The vertical singlet–triplet gap of GaSe⁻, by partitioning

GaSe⁻ has a bond of 2.29 Å, with z pointing from Ga to Se. Ĥ is the Coulomb Hamiltonian of 10 electrons (56 more are frozen) in 8 orbitals: 13σ² 14σ² 7π⁴ 15σ² of Hartree–Fock (RHF) in aug-cc-pVDZ, and the 3 virtual combinations closest to the STO-3G space. Its rounded integrals define a finite-basis problem, not the continuum one. Energies are in mEh, with totals counted from E(RHF) = −4323.128 Eh. The Fock levels are 13σ −626 (85% on Se), 14σ −274 (61% on Ga), 7π −123 (88% on Se), 15σ −105 (61% on Ga), 8π 327 (88% on Ga) and 16σ 522 (65% on Ga). Percentages are uncertified weights of orbitals on atoms and, below, of vectors in excitations i → a of the RHF determinant (only the largest are listed). The active orbitals are then relaxed to minimize the mean energy of the two states below (CASSCF), and keep their names.

Bound G = E(triplet) − E(singlet) between the lowest states of each spin in these orbitals (labels in C₂v), from growing sets of perturbatively selected configurations. Bounds are rounded outwards. Widths are taken from the printed bounds; other table entries, intermediate steps and diagnostics use unrounded values.

As an exception, the bounds on G come from the printed bounds on the two energies. The Ritz bound U is rounded up.

Each set starts from the heaviest configuration in its spin's lowest state, as found by an untimed diagonalization. The kept configurations give a Ritz bound U, with residual r. Replacing Ĥ's block among the others by anything smaller gives a lower bound, as a small Schur complement. Two choices are a flat floor q, and a scaled diagonal U + κ(D − U), with D each configuration's mean energy. The best q and κ are found from that whole block, and proved by Cholesky factorizations. For small r, the scaled bound is usually about U − e₂/κ, where e₂ = Σr²/(D − U) is the second-order correction.

The singlet (328 ¹A₁ states) starts from RHF's occupations. Its largest second-order terms are 14.7 (7π² → 8π²), 14.7 (7π 15σ → 8π 16σ) and 6.80 (14σ 7π → 8π 16σ). With a residual norm of 195.87 and q = 104, the flat bound is 53.91 − √(50.09² + 195.87²) ≈ −148.3.
kept | ms | U | ‖r‖ | q | flat bound | e₂ | κ | scaled bound | state that limits κ
1 | 29 | 3.9 | 196 | 104 | −148.3 | 57.8 | 0.37 | −102.5 | 77% 7π → 8π
5 | 25 | −8.7 | 162 | 106 | −124.8 | 36.4 | 0.40 | −80.6 | 75% 7π → 8π
12 | 30 | −24.2 | 129 | 127 | −112.3 | 18.6 | 0.48 | −61.3 | 62% 7π → 8π
34 | 24 | −39.2 | 71.6 | 400 | −55.3 | 4.20 | 0.60 | −47.7 | 40% 7π² → 8π²
74 | 31 | −41.9 | 40.2 | 402 | −46.1 | 1.14 | 0.60 | −44.0 | 42% 7π² → 8π²
148 | 48 | −42.92 | 17.7 | 429 | −43.67 | 0.168 | 0.71 | −43.18 | 23% 7π² 15σ → 8π² 16σ
With 74 kept, the scaled bound is 0.90 under the uncertified −43.097, and the flat one 3.0. Plain U − e₂ is no bound: with 12 kept it gives −42.8, above that −43.097.

The triplet (384 ³B₁ states) starts from 15σ → 8π. Its largest second-order terms are 10.0 (14σ 7π → 8π²), 9.49 (14σ 15σ → 8π 16σ) and 8.83 (7π² 15σ → 8π³). With a residual norm of 192.71 and q = 181, the flat bound is 132.46 − √(48.54² + 192.71²) ≈ −66.3.
kept | ms | U | ‖r‖ | q | flat bound | e₂ | κ | scaled bound | state that limits κ
1 | 35 | 84.0 | 193 | 181 | −66.3 | 60.5 | 0.38 | −20.9 | 43% 14σ → 8π
5 | 39 | 71.6 | 170 | 216 | −42.1 | 39.5 | 0.44 | −1.7 | 67% 7π 15σ → 8π²
18 | 34 | 57.2 | 130 | 221 | −18.5 | 19.9 | 0.49 | 19.8 | 68% 7π 15σ → 8π²
37 | 40 | 44.3 | 78.2 | 285 | 3.5 | 5.29 | 0.63 | 33.9 | 18% 14σ 7π² → 8π³
84 | 52 | 40.6 | 44.5 | 394 | 34.1 | 1.38 | 0.66 | 38.3 | 32% 13σ 7π² → 8π³
173 | 80 | 39.28 | 17.0 | 479 | 38.53 | 0.160 | 0.71 | 39.03 | 23% 13σ 7π² → 8π³
With 84 kept, the scaled bound is 0.81 under the uncertified 39.111, and the flat one 5.0. Ignoring the signs outside the kept 84, as Gershgorin's discs do, would cut κ from 0.66 to 0.01.

Factorizations show that no other symmetry of either spin in this space falls below its bound. Row by row, with the better lower bound, G lies in [−24.8, 186.5], [7.0, 152.2], [44.0, 118.5], [73.1, 92.0], [80.2, 84.6] and [81.95, 82.46]. The last is [2.229, 2.244] eV, with a width of 0.62% of the uncertified |G| = 82.21 mEh. In this space the singlet is lower, as row 2 is the first to show.

Varying Ga–Se, with new orbitals and about 45% kept:
Ga–Se | singlet | energy | triplet | energy | G
2.00 Å | ¹A₁, 95% RHF's occupations | [−8.19, −8.04] | ³B₁, 95% 15σ → 8π | [73.99, 74.13] | [82.03, 82.32]
2.29 Å | ¹A₁, 93% RHF's occupations | [−43.18, −42.92] | ³B₁, 92% 15σ → 8π | [39.03, 39.28] | [81.95, 82.46]
2.70 Å | ¹A₁, 88% RHF's occupations | [−22.48, −22.21] | ³B₁, 90% 15σ → 8π | [50.42, 50.79] | [72.63, 73.27]
3.10 Å | ¹A₁, 76% RHF's occupations | [12.98, 13.30] | ³A₁, 85% 7π → 8π | [52.74, 52.92] | [39.44, 39.94]
3.70 Å | ¹A₁, 39% 7π → 8π | [54.95, 55.06] | ³A₁, 67% 7π → 8π | [63.568, 63.584] | [8.508, 8.634]